Choosing moments to bound the energy of 1-vinylnaphthalene in the extended Hubbard model

The molecule is C₁₂H₁₀, with the SMILES C=Cc1cccc2ccccc12. Its 12 carbons, numbered in that order, have one π orbital each, and the 13 bonds are 1–2–…–12, 3–12 and 7–12. The Hamiltonian is H = −t Σ hᵢⱼ + U Σ nᵢ↑nᵢ↓ + V Σ (nᵢ − 1)(nⱼ − 1), where hᵢⱼ = Σσ (c†ᵢσ cⱼσ + h.c.) hops along a bond. Here t = 1, U = 4 and V = 1.5 on the bonds, so energies are in units of t.

E₀ is the lowest energy of this finite lattice model with 12 π electrons. Which of 10 families of constraints raise a lower bound on it most cheaply?

Bounds are rounded outwards (lower ones down, upper ones up). Unless stated otherwise, gaps and percentages come from the printed numbers.

The Hückel levels are ±2.365, ±1.732, ±1.469, ±1 (twice) and ±0.498, so 12 free electrons close a shell below a gap of 0.996, at a total of −16.13. With the interaction, the best determinant found, which breaks spin symmetry with |n↑ − n↓| up to 0.69, gives E₀ ≤ −8.377, and a Lanczos vector of spin 0 over 853,776 determinants gives E₀ ≤ −9.770. Their difference, 1.393, serves as the correlation energy.

A ground state makes the matrix ⟨A†B⟩ positive semidefinite for A, B in any list of operators, and has ⟨A†(Σnᵢ − 12)⟩ = 0, so the least ⟨H⟩ under these conditions is a lower bound. The first list has 1, cᵢσ, nᵢ, nᵢ↑nᵢ↓, cᵢ↑cᵢ↓, the spins Sᵢ and their adjoints. Averaging over spin rotations and particle–hole conjugation leaves 312 unknown moments, and the bound is −16.130, which up to rounding is no better than dropping the interaction. No state has the optimal moments found. They make atom 2 empty, single and double with probabilities p₀ = 0.000, p₁ = 1.000 and p₂ = 0.000, for which Cauchy–Schwarz limits √(⟨h₁₂⟩² + ⟨h₂₃⟩²) to √(8p₁)(√p₀ + √p₂) = 0.00, yet they have √(1.799² + 0.850²) = 1.99.

At atom 3 the equations of motion are
  [c₃↑, H] = −c₂↑ − c₄↑ − c₁₂↑ + 4n₃↓c₃↑ + φc₃↑,
  [n₃↓c₃↑, H] = 4n₃↓c₃↑ + φn₃↓c₃↑ − (n₃↓c₂↑ − S⁻₃c₂↓ + c†₂↓c₃↑c₃↓) − (n₃↓c₄↑ − S⁻₃c₄↓ + c†₄↓c₃↑c₃↓) − (n₃↓c₁₂↑ − S⁻₃c₁₂↓ + c†₁₂↓c₃↑c₃↓),
where φ = 1.5(n₂ − 1) + 1.5(n₄ − 1) + 1.5(n₁₂ − 1) is the potential of the other atoms.
They suggest some of these 10 candidates, each taken together with adjoints, spin-rotated images and i ↔ j:
- Hubbard operators: nᵢ↓cᵢ↑ on the 12 atoms
- bond hops: c†ᵢσ cⱼσ′ on the 13 bonds
- spin-dressed electrons: Sᶻᵢcⱼ↑ + S⁻ᵢcⱼ↓ on the 13 bonds
- charge-dressed electrons: nᵢcⱼ↑ on the 13 bonds
- pair-dressed holes: c†ⱼ↓cᵢ↑cᵢ↓ on the 13 bonds
- spin-3/2 operators: S⁺ᵢcⱼ↓ on the 13 bonds
- exchange operators: Sᵢ·Sⱼ on the 13 bonds
- distant pair dressings: c†ₖ↓cᵢ↑cᵢ↓ on the 17 pairs i, k two bonds apart
- distant hops: c†ᵢσ cₖσ′ on the 17 pairs i, k two bonds apart
- three-site density matrices: ρ ⪰ 0 on the 17 connected triples

Each round tries every candidate left. The table gives the share of the remaining gap that it closes, and in brackets the moments that it adds. Of those that close at least 2% and a third of the round's largest share, the best per added moment is kept. A row ends when its family is kept. We stop after six rounds. Figures for sets whose bounds aren't printed use unrounded values.

candidate | round 1 | round 2 | round 3 | round 4 | round 5 | round 6
Hubbard operators | 29% (96)
bond hops | 82% (425) | 75% (425) | 10% (408) | 6% (391) | 18% (340)
spin-dressed electrons | 0% (282) | 1% (399) | 27% (643)
charge-dressed electrons | 42% (282) | 78% (399)
pair-dressed holes | 17% (252) | 0.3% (382) | 24% (643) | 26% (887) | 21% (802) | 15% (802)
spin-3/2 operators | 0% (186) | 0% (173) | 0% (173) | 0.3% (122) | 0% (122) | 0% (122)
exchange operators | 0% (208) | 0% (208) | 0% (208) | 0% (208) | 0% (157) | 0% (279)
distant pair dressings | 0% (458) | 5% (628) | 7% (990) | 5% (1272) | 6% (1204) | 5% (1204)
distant hops | 0% (828) | 0.2% (794) | 0% (731) | <0.1% (668) | 0% (668) | 14% (610)
three-site density matrices | 64% (625) | 57% (578) | 17% (493) | 16% (408)

round | added | moments | largest block | seconds for the kept set | E₀ ≥ | gap/correlation energy
1 | Hubbard operators | 408 | 24 | 0.1 | −14.263 | 323%
2 | charge-dressed electrons | 807 | 50 | 0.6 | −10.766 | 72%
3 | spin-dressed electrons | 1450 | 76 | 2.4 | −10.498 | 52%
4 | three-site density matrices | 1858 | 76 | 7.0 | −10.381 | 44%
5 | bond hops | 2198 | 76 | 9.2 | −10.273 | 36%
6 | distant hops | 2808 | 76 | 16 | −10.203 | 31%

The spin-dressed electrons work together with the charge-dressed electrons: they raise the bound by 0.066 in round 2, but by 0.268 in round 3. Once the charge-dressed electrons are in, the gain from bond hops falls from 3.366 to 0.098. Leaving one family out of the final set multiplies its gap by 1.26 (Hubbard operators), 1.41 (charge-dressed electrons), 1.32 (spin-dressed electrons), 1.22 (three-site density matrices), 1.41 (bond hops) and 1.16 (distant hops).

Here are some uncertified moments of the optima found, beside the trial state's. Spin correlations are left out where the energy needn't fix them yet.

moment | round 1 | round 2 | round 6 | trial state
⟨n₁↑n₁↓⟩ | 0.132 | 0.103 | 0.119 | 0.122
⟨n₂↑n₂↓⟩ | 0.178 | 0.149 | 0.147 | 0.145
⟨n₃↑n₃↓⟩ | 0.255 | 0.178 | 0.177 | 0.183
⟨n₄↑n₄↓⟩ | 0.200 | 0.154 | 0.154 | 0.168
⟨n₅↑n₅↓⟩ | 0.203 | 0.163 | 0.156 | 0.170
⟨h₁₂⟩ | 1.617 | 1.466 | 1.551 | 1.600
⟨h₂₃⟩ | 0.924 | 0.861 | 0.741 | 0.666
⟨h₃₄⟩ | 1.262 | 1.107 | 1.193 | 1.259
⟨h₃,₁₂⟩ | 0.989 | 0.920 | 0.950 | 0.922
⟨h₄₅⟩ | 1.246 | 1.166 | 1.109 | 1.082
⟨S₁·S₂⟩ | – | – | −0.479 | −0.497
⟨S₂·S₃⟩ | – | – | −0.122 | −0.092
⟨S₃·S₄⟩ | – | – | −0.285 | −0.280
⟨S₃·S₁₂⟩ | – | – | −0.161 | −0.147

The mean occupations per one-electron orbital, each rounded on its own, are:

level | round 1 | round 2 | round 6 | trial state
−2.365 | 1.998 | 1.983 | 1.951 | 1.952
−1.732 | 1.994 | 1.933 | 1.919 | 1.922
−1.469 | 1.990 | 1.906 | 1.900 | 1.903
−1.000 | 1.972 | 1.818 | 1.847 | 1.865
−0.498 | 1.863 | 1.589 | 1.750 | 1.794
0.498 | 0.137 | 0.411 | 0.250 | 0.206
1.000 | 0.027 | 0.182 | 0.153 | 0.136
1.469 | 0.010 | 0.094 | 0.100 | 0.097
1.732 | 0.006 | 0.067 | 0.081 | 0.078
2.365 | 0.002 | 0.017 | 0.049 | 0.048

With the multipliers checked in interval arithmetic, the families kept give −10.203 ≤ E₀ ≤ −9.770. For other values of V, here is the bracket with the first list and Hubbard operators, and the share of it that one more family closes.

V | 0 | 0.5 | 1 | 2 | 4
E₀ ≤ | −7.504 | −8.112 | −8.842 | −11.181 | −30.775
E₀ ≥ | −8.582 | −9.997 | −11.836 | −17.378 | −35.922
bond hops | 1% | 43% | 63% | 79% | 82%
spin-dressed electrons | 52% | 22% | 7% | 0.4% | 4%
charge-dressed electrons | 20% | 56% | 72% | 77% | 82%
pair-dressed holes | 7% | 3% | 1% | 0.2% | 3%
spin-3/2 operators | 0% | 0% | 0% | 0% | 0%
exchange operators | 0% | 0% | 0% | 0% | 0%
distant pair dressings | 2% | 13% | 9% | 3% | 11%
distant hops | 0% | <0.1% | 0.1% | 0.3% | 0.5%
three-site density matrices | 22% | 46% | 54% | 57% | 80%